Two strictly correlated electrons in a dot of 11 squares

In the continuous plane, the density ρ is constant on unit squares, listed with their lowest corners: A (2,0) 0.1, B (0,1) 0.3, C (1,1) 0.1, D (2,1) 0.2, E (0,2) 0.3, F (1,2) 0.1, G (2,2) 0.2, H (0,3) 0.2, J (1,3) 0.1, K (2,3) 0.2, L (2,4) 0.2. Pairs at distance d repel with w = 1/√(d² + 1). V is the least mean repulsion of any plan, a joint distribution of the 2 positions with density ρ.

Bounds on V are rounded outwards (lower ones down, upper ones up), and the constant κ is rounded up. Gaps come from the printed numbers.

With ∫rρ = (3.1, 5.1) and ∫r²ρ ≈ 22.133, the mean d² of a pair is at most about 2(22.133 − 35.62/2) = 8.646, which would need a fixed centre of mass. As w is falling and convex in d², V ≥ 0.321.

A plan on cell centres becomes a continuous one, with the same distances, when all particles slide together across their cells. This one gives V ≤ 0.368:
probability | cells | d² | repulsion, rounded
0.1 | AF | 5 | 0.408
0.1 | BJ | 5 | 0.408
0.2 | BK | 8 | 0.333
0.1 | CL | 10 | 0.302
0.2 | DH | 8 | 0.333
0.2 | EG | 4 | 0.447
0.1 | EL | 8 | 0.333

For a lower bound, take any plan and round each coordinate up or down at random, independently and without bias, to a mesh of spacing h. That adds a variance of h²/6 on average, so if w″ ≤ κ the repulsion rises by at most κh²/6 for each pair and axis, or κh²/3 in all. Here w″ peaks at d² = 1.5, and κ = 0.203 suffices. Whatever the plan, each cell's weight goes equally to its corners, giving node occupations m. So for any potential u on the nodes, the rounded plan costs at least the mesh bound, Σmu + min(repulsion − Σu), minimized over all their configurations. For h = 1, with an optimal u rounded:
y = 0, x = 2, 3: m = 0.025, 0.025; u = 0.034, 0
y = 1, x = 0, 1, 2, 3: m = 0.075, 0.1, 0.1, 0.075; u = 0.051, 0.126, 0.141, 0.066
y = 2, x = 0, 1, 2, 3: m = 0.15, 0.2, 0.15, 0.1; u = 0.126, 0.233, 0.248, 0.141
y = 3, x = 0, 1, 2, 3: m = 0.125, 0.175, 0.15, 0.1; u = 0.141, 0.248, 0.262, 0.156
y = 4, x = 0, 1, 2, 3: m = 0.05, 0.075, 0.125, 0.1; u = 0.066, 0.141, 0.156, 0.081
y = 5, x = 2, 3: m = 0.05, 0.05; u = 0.049, 0.015
Rounded down, Σmu is 0.3137 and the minimum is 0.0192, with particles at (2, 1) and (2, 4).

Finer meshes, with upper bounds from sliding plans across cells of side h (the best of which stands for V in gap/V), give
h | nodes | mesh bound | κh²/3, rounded up | V ≥ | V ≤ | gap/V | time
1 | 20 | 0.332 | 0.068 | 0.264 | 0.368 | 30% | 0.01 s
1/2 | 61 | 0.3428 | 0.0170 | 0.3258 | 0.3504 | 7.1% | 0.01 s
1/3 | 124 | 0.3441 | 0.0076 | 0.3365 | 0.3482 | 3.4% | 0.03 s
1/4 | 209 | 0.3450 | 0.0043 | 0.3407 | 0.3470 | 1.8% | 0.06 s
1/6 | 445 | 0.34536 | 0.00188 | 0.34348 | 0.34630 | 0.81% | 0.3 s
1/8 | 769 | 0.34552 | 0.00106 | 0.34446 | 0.34611 | 0.48% | 0.7 s

Averages over the finest plan (uncertified):
one electron in | its partner's position | distance
A, around (2.5, 0.5) | (1.2, 3.0) | 2.9
B, around (0.5, 1.5) | (2.3, 3.5) | 2.8
C, around (1.5, 1.5) | (1.7, 4.2) | 2.9
D, around (2.5, 1.5) | (0.6, 3.3) | 2.7
E, around (0.5, 2.5) | (2.8, 2.6) | 2.6
F, around (1.5, 2.5) | (2.0, 2.6) | 2.8
G, around (2.5, 2.5) | (0.2, 2.5) | 2.5
H, around (0.5, 3.5) | (2.3, 1.6) | 2.6
J, around (1.5, 3.5) | (1.5, 0.9) | 2.7
K, around (2.5, 3.5) | (0.5, 1.7) | 2.8
L, around (2.5, 4.5) | (1.1, 1.9) | 3.0